Local-energy lower bounds in the ³S sector of (p̄, p̄, ⁴He)

Particles 1 and 2 are antiprotons of mass 1, and 3 is a ⁴He nucleus of mass 3.973, idealized as nonrelativistic point charges in continuous space. With ħ, e and the antiproton's mass set to 1,
H = p₁²/2 + p₂²/2 + p₃²/7.946 − 2/r₁ − 2/r₂ + 1/r₁₂,
where r₁ and r₂ are measured from particle 3 and p₃ = −p₁ − p₂.
The ³S sector has L = 0, even parity and antisymmetry in the positions of 1 and 2. Its continuum starts at E∞ = −1.59782827…, the 1s energy of (p̄, ⁴He), whose reduced mass is about 0.7989. Bound the bottom E₁ of its spectrum from below without knowing any higher level, with gaps relative to the binding energy B = E∞ − E₁.

Bounds and the final range are rounded outwards (lower ends down, upper ends up). Gaps come from the printed numbers.

Barta's inequality. Exchange symmetry forces a node on r₁ = r₂. Take φ = N exp(−S) with N = (r₂² − r₁²), which needn't be normalizable. Writing ψ = φf gives ⟨H⟩ = ∫ |φ|² Σᵢ|∇ᵢf|²/(2mᵢ) + ⟨Hφ/φ⟩, so E₁ is at least the infimum of the local energy Hφ/φ = V + Σᵢ(ΔᵢS − |∇ᵢS|² + 2∇ᵢS·∇ᵢN/N)/(2mᵢ), as the kinetic energy annihilates N. The poles of the potential V cancel if S's slope in each distance is exactly that pair's reduced mass times its attraction, divided by 1 plus the order of N's zero where that pair meets, here (3973/4973) × 2 and −0.5 × 1/2. That gives S₀ ≈ 1.59783r₁ + 1.59783r₂ − 0.25r₁₂ and, with θᵢ the angle at particle i,
Hφ/φ ≈ −3.258 + 0.399 cos θ₁ + 0.399 cos θ₂ − 0.643 cos θ₃ + (4 + 0.804343 cos θ₃)/(r₁ + r₂),
whose last term is positive and vanishes far out. The rest is least on a straight line, since a stationary triangle would need all three cosines' coefficients to share a strict sign. With particle 1, 2 or 3 in the middle it is −3.901, −3.901 or −1.817, so E₁ ≥ −3.91. Dropping the repulsion and p₃² gives −2.5, which is better. From above, 142 Hylleraas terms give E₁ ≤ −1.738482, which sets the scale B ≈ 0.1407.

Cubic corrections. Take S = S₀ + P/(ℓ² + r₁² + r₂²) with ℓ = 5, where the cubic P leaves those slopes unchanged wherever two particles meet. Hφ/φ is concave in P, so the best P solves a convex problem. Its terms were dropped one at a time, always the one least missed on a sample of triangles. The table admits them in the reverse order, and gives the best bound so far:
term added | E₁ ≥ | gap/B
(r₁³ + r₂³) | −3.05 | 9.3
(r₁ + r₂)(r₁r₂ − r₁₂²) | −2.31 | 4.1
r₁₂³ | −2.198 | 3.3
r₁₂² | −2.052 | 2.2
[r₁r₂(r₁ + r₂ − r₁₂) + r₁₂(r₁² + r₂²)/2] | −2.045 | 2.2
(r₁² + r₂²) | −2.045 | 2.2
With all the terms, ℓ = 0.9 gives −2.274, ℓ = 2 gives −2.179 and ℓ = 10 gives −2.079.

Certificates. Clearing denominators turns Hφ/φ − E into a polynomial of degree 12, and its Bernstein coefficients are checked to be nonnegative on boxes of size and shape that cover all triangles, however large. With P's coefficients rounded, which can cost a little,
P = −1.2(r₁³ + r₂³) proves E₁ ≥ −3.05;
P = −0.66(r₁³ + r₂³) − 0.17(r₁ + r₂)(r₁r₂ − r₁₂²) proves E₁ ≥ −2.334;
P = 0.564r₁₂² − 1.11(r₁³ + r₂³) − 0.176r₁₂³ − 0.346(r₁ + r₂)(r₁r₂ − r₁₂²) proves E₁ ≥ −2.053. On a few triangles, the local energy of S₀ compares as follows with that for the last P, whose three parts use the unrounded slopes:
r₁, r₂, r₁₂ | Hφ/φ for S₀ | S's three slopes | V | terms linear in S | quadratic term | Hφ/φ
2, 4, 2 | −3.10 | 1.26, 0.636, −0.0623 | −1.00 | 0.84 | −1.49 | −1.65
2, 4, 4 | −2.27 | 1.31, 0.642, 0.0316 | −1.25 | 0.84 | −1.41 | −1.82
2, 10, 8 | −3.50 | 1.53, 0.260, 0.0730 | −1.075 | 1.039 | −1.518 | −1.554
2, 10, 12 | −1.55 | 1.70, 0.279, 0.0380 | −1.12 | 1.02 | −1.82 | −1.92
4, 6, 8 | −2.09 | 1.12, 0.499, 0.147 | −0.71 | 0.11 | −1.11 | −1.71
6, 8, 10 | −2.41 | 0.992, 0.496, 0.193 | −0.4833 | 0.0356 | −0.9982 | −1.4459

What holds the cubic bound down at ℓ = 5. The dual optimum (uncertified) is a distribution over the triangles where Hφ/φ is least, here with r₁ ≤ r₂. Each row merges nearby triangles and shows the heaviest:
weight | r₁, r₂, r₁₂
33% | infinitely large, as ≈ 0 : 1.00 : 1.00 (flat)
32% | 7.0, 24.0, 29.9
22% | 0.52, 2.93, 2.41 (flat)
13% | 2.55, 2.60, 4.81
< 1% | all others

Higher degrees. Take S = S₀ + P/(ℓ² + r₁² + r₂²)ⁿ, with P of degree 2n + 1 and ℓ from a coarse scan:
n | coefficients | ℓ | E₁ ≥ | gap/B | seconds
1 | 6 | 5 | −2.045 | 2.2 | 1
2 | 23 | 8 | −1.7571 | 0.13 | 5
3 | 55 | 5 | −1.74232 | 0.027 | 20
4 | 106 | 5 | −1.739048 | 0.0040 | 80
So −1.739048 ≤ E₁ ≤ −1.738482. The binding energy lies between 0.140653 and 0.141220.